Classical spins with Dzyaloshinskii–Moriya and Kitaev terms on the simple cubic lattice, with J₁, D₁ and K₂

The infinite simple cubic lattice consists of the integer points (x, y, z), with metric R² = x² + y² + z². Each site has a classical unit vector S in three dimensions, and each pair of class 1 has the energy J₁ S·S′ + D₁ n·(S×S′) and each pair of class 2 has the energy K₂ S_γS′_γ. For the separation (x, y, z) from S to S′, n is the shortest integer vector along it, and γ is the axis on which n vanishes.

class | R² | example | pairs per site
1 | 1 | (0,0,0) to (1,0,0) | 3
2 | 2 | (0,0,0) to (1,1,0) | 6

Bound the ground-state energy per site, E₀, for (J₁, D₁, K₂) = (5, 4, −1), (−1, −4, 3), (1, 5, −1) and (2, 1, 1).

Decimal bounds are rounded outwards (lower ones down, upper ones up). Gaps come from the printed bounds.

The Luttinger–Tisza method relaxes |S| = 1 on every site to ⟨|S|²⟩ = 1 on average. The energy is then a quadratic form in Fourier modes, so E₀ ≥ min λ(k), where λ is the lowest eigenvalue of Λ = ½ Σ M e^(ik·r), summed over the separations r, with M the matrix of a bond S·MS′. Here k·r = ux + vy + wz. The nonzero upper entries are
Λ(x,x) = J₁(cos u + cos v + cos w) + 2K₂ cos v cos w
Λ(x,y) = D₁ i sin w
Λ(x,z) = −D₁ i sin v
Λ(y,y) = J₁(cos u + cos v + cos w) + 2K₂ cos u cos w
Λ(y,z) = D₁ i sin u
Λ(z,z) = J₁(cos u + cos v + cos w) + 2K₂ cos u cos v

Symmetric points of the zone, with some exact eigenvalues, are:
k₁ = (0°, 0°, 0°): 3J₁ + 2K₂ (×3)
k₂ = (180°, 0°, 0°): J₁ − 2K₂ (×2), J₁ + 2K₂
k₃ = (180°, 180°, 0°): −J₁ − 2K₂ (×2), 2K₂ − J₁
k₄ = (180°, 180°, 180°): 2K₂ − 3J₁ (×3)

For (5, 4, −1), the largest singular value of M is √41 in class 1 and 1 in class 2, so term by term E₀ ≥ −3·√41 − 6·1 ≥ −25.21.
In floating point, λ = 13, 3, −7, −17 at the symmetric points. The least found is −18.2312, at k = (159.7°, 159.7°, 159.7°). A grid of N steps along each reciprocal period misses at most B(2π/N)²/8, where B sums bounds on Λ's second derivatives in those phases. With B = 33, the grids N = 8, 64, 8192 (refined only where needed, in interval arithmetic) have the least λ = −17.7782, −18.2247, −18.2312, and so prove E₀ ≥ −20.4, −18.265, −18.2313, in 0.8 s.
Coplanar spins, optimized in the 7-site cell with periods (1,0,1), (0,1,1), (2,2,−3) (directions not listed), have energies per site, coupling by coupling, of (−13.5145, −3.0060, −1.6235) and E ≤ −18.1440. Coplanar spins at azimuth k·r on the site at r, with k = (−159.7°, 159.7°, 159.7°), all at polar angle 90° (as whenever none is given), turning right-handedly about (1,−1,−1) and averaged over a common phase, have energies (−14.0683, −2.4036, −1.7593) and E ≤ −18.2312. So −18.2313 ≤ E₀ ≤ −18.2312. Relative to the size of the upper bound, the gaps were 38% (terms) and 0.00055% (Luttinger–Tisza, all from the grid and rounding).

For (−1, −4, 3), the largest singular value of M is √17 in class 1 and 3 in class 2, so term by term E₀ ≥ −3·√17 − 6·3 ≥ −30.37.
Here λ = 3, −7, −5, 9 at the symmetric points. The least found is −8.4031, at k = (141.3°, 0°, 0°). With B = 33, the grids N = 8, 64, 8192 have the least λ = −8.3640, −8.4026, −8.4031, and so prove E₀ ≥ −11.0, −8.443, −8.4032, in 0.6 s.
Coplanar spins, optimized in the 5-site cell with periods (1,0,0), (0,1,0), (0,0,5) (directions not listed), have energies (−1.1910, −2.3511, −4.8541) and E ≤ −8.3962. Coplanar spins with k = (141.3°, 0°, 0°), turning right-handedly about (1,0,0) and averaged over a common phase, have energies (−1.21957, −2.50097, −4.68258) and E ≤ −8.4031. So −8.4032 ≤ E₀ ≤ −8.4031. The gaps were 261% (terms) and 0.0012% (Luttinger–Tisza, all from the grid and rounding).

For (1, 5, −1), the largest singular value of M is √26 in class 1 and 1 in class 2, so term by term E₀ ≥ −3·√26 − 6·1 ≥ −21.30.
Here λ = 1, −1, −3, −5 at the symmetric points. The least found is −19/2, at k = (120°, 120°, 120°). With B = 24, the grids N = 8, 64, 8192 have the least λ = −9.2450, −9.4963, −9.5000, and so prove E₀ ≥ −11.1, −9.526, −9.5001, in 0.5 s.
Coplanar spins with periods (1,0,1), (0,1,1), (1,1,−1), pointing along [−1,1,0] at (0,0,0); [0,−1,−1] at (1,0,0); [1,0,1] at (0,0,1), have energies (−3/2, −15/2, −1/2) and E = −19/2. So −9.5001 ≤ E₀ ≤ −19/2. The gaps were 124% (terms) and 0.0011% (Luttinger–Tisza, all from the grid and rounding).

For (2, 1, 1), the largest singular value of M is √5 in class 1 and 1 in class 2, so term by term E₀ ≥ −3·√5 − 6·1 ≥ −12.71.
Here λ = 8, 0, −4, −4 at the symmetric points. The least found is −5, at k = (180°, 180°, 90°). With B = 15, the grids N = 8, 64, 8192 each have the least λ = −5, and so prove E₀ ≥ −6.2, −5.019, −5.0001, in 0.6 s.
Coplanar spins with periods (1,1,0), (1,−1,0), (1,0,2), pointing along [0,1,0] at (0,0,0); [0,−1,0] at (1,0,0); [1,0,0] at (0,0,1); [−1,0,0] at (1,0,1), have energies (−4, −1, 0) and E = −5. So −5.0001 ≤ E₀ ≤ −5. The gaps were 154% (terms) and 0.0020% (Luttinger–Tisza, all from the grid and rounding).